Bounds on the magnetization curve of the spin-1/2 Heisenberg antiferromagnet on the triangle-decorated honeycomb lattice, J = (1, 1)

Spins 1/2 sit on the infinite honeycomb lattice with an extra site joined to both ends of every bond. Its 2D cell has five sites (A1, A2, B1 to B3), and A2(−1,0) is A2 shifted by (−1,0) cells. Each cell's nine bonds form two symmetry classes:
class 1, J₁ = 1: A1–A2, A1–A2(−1,0), A1–A2(0,−1) (original bonds, making a connected net)
class 2, J₂ = 1: A1–B1(0,−1), A1–B2, A1–B3(−1,0), A2–B1, A2–B2, A2–B3 (making a connected net)
H = Σ J Sᵢ·Sⱼ − h Σ Sᶻᵢ counts each bond once, with ħ = 1. Bound the ground-state energy per site e at every h ≥ 0, and the field h* at which all spins become polarized.

Decimal bounds and ranges are rounded outwards (lower ends down, upper ends up). Gaps come from the rounded bounds.

Let c₁, c₂ be the mean of ⟨S·S⟩ over each class, and m that of ⟨Sᶻ⟩, which by site letter is m = (2/5)m(A) + (3/5)m(B). Then e = (3/5)c₁ + (6/5)c₂ − hm. A piece with total spin T has Tᶻ ≤ T, so any rising line under its levels, plotted against T, is an operator inequality in Tᶻ. Averaged over the piece's symmetry copies, it holds for these means in any state. S₁, S₂, … are a piece's spins as listed, and a sum of spins shares its letter with its quantum number.

The bond A1–A2 has levels −3/4, 1/4 at T = 0, 1, so c₁ ≥ max[−3/4, 2m(A) − 3/4].
The bond A1–B1(0,−1) likewise gives c₂ ≥ max[−3/4, m(A) + m(B) − 3/4].
(a) On the triangle {A1, A2, B2}, T = S₁+S₂+S₃ gives S₁·S₂ + S₁·S₃ + S₂·S₃ = (1/2)T(T+1) − 9/8. Its lowest level for each T is −3/4, 3/4 at T = 1/2, 3/2, and Tᶻ averages to 2m(A) + m(B). So
  c₁ + 2c₂ ≥ max[−3/4, 3m(A) + (3/2)m(B) − 3/2].
(b) On the bow tie {A1, A2, B2, A2(−1,0), B3(−1,0)}, K = S₂+S₃, L = S₄+S₅, M = K+L and T = S₁+M give S₁·M + S₄·S₅ + S₂·S₃ = (1/2)T(T+1) − (1/2)M(M+1) + (1/2)L(L+1) + (1/2)K(K+1) − 15/8. Its lowest level for each T is −3/2, −1, 3/2 at T = 1/2, 3/2, 5/2, and Tᶻ averages to 3m(A) + 2m(B). So
  2c₁ + 4c₂ ≥ max[−3/2, (3/2)m(A) + m(B) − 7/4, (15/2)m(A) + 5m(B) − 19/4].

Minimizing e under these, with c₁ ≤ 1/4, c₂ ≤ 1/4, |m(A)| ≤ 1/2 and |m(B)| ≤ 1/2, gives a broken line:
h | optimal c₁, c₂ | optimal m(A), m(B) | e ≥
0 to 9/8 | 1/12, −5/12 | −1/6, 1/2 | −9/20 − (7/30)h
9/8 to 9/2 | −7/36, −7/36 | 1/18, 1/2 | −7/20 − (29/90)h
above 9/2 | 1/4, 1/4 | 1/2, 1/2 | 9/20 − (1/2)h
As e is concave in h, and its slope is at least −1/2, only the corners need proof, each by a positive combination of the inequalities:
  h = 0: e = (3/5)(c₁ + 2c₂) ≥ −9/20
  h = 9/8: e = (3/8)(−m(B)) + (3/20)(4c₁ + 8c₂ − 3m(A) − 2m(B)) ≥ −3/16 − 21/40 = −57/80
  h = 9/2: e = (9/5)(−m(B)) + (3/10)(2c₁ + 4c₂ − 6m(A) − 3m(B)) ≥ −9/10 − 9/10 = −9/5

Trial states give upper bounds. In the cone state the spins have azimuth 0° at A1, 120° at A2, 240° at B1, 240° at B2, 240° at B3 in every cell, and one polar angle θ. So e ≤ −(9/40) sin²θ + (9/20) cos²θ − (1/2)h cos θ, which is least at cos θ = (10/27)h, up to 1.
State 1 has A1 down and the rest up: c₁ = −1/4, c₂ = 0 and m = 3/10, so e ≤ −3/20 − (3/10)h.
State 2 has all spins up: c₁ = 1/4, c₂ = 1/4 and m = 1/2, so e ≤ 9/20 − (1/2)h.

The pieces are added one at a time below. Gaps are relative to 0.225, the size of the trial energy at h = 0. The last column is what the inequalities allow once e is at most the trial energy, before that is rounded.
h | e ≥ from bonds | with (a) | with (b) | e ≤ | gap | m over its saturated value
0 | −1.350 | −0.450 | −0.450 | −0.225 (cone) | 100% | ≤ 0.70
1 | −1.450 | −0.750 | −0.684 | −0.450 (state 1) | 104% | ≤ 0.78
2 | −1.550 | −1.050 | −0.995 | −0.750 (state 1) | 109% | 0.30 to 0.84
3 | −1.650 | −1.350 | −1.317 | −1.050 (state 2) | 119% | 0.40 to 1.00
4 | −1.950 | −1.650 | −1.639 | −1.550 (state 2) | 40% | 0.58 to 1.00

Above h = 9/2 the lower bound equals the polarized state's energy, so h* ≤ 9/2 = 4.5. The cone is lower than that state up to h = 27/10. Small tilts εu, with u = 1, −1, 0, 0, 0 on A1, A2, B1, B2, B3, do better. As Σ(uᵢ − uⱼ)² is 12 and 6 by class, they change a cell's energy by ε²/2 times hΣSᵢuᵢ² − ΣJSᵢSⱼ(uᵢ − uⱼ)² = h − 9/2, which is negative for h < 9/2. So h* = 9/2 exactly.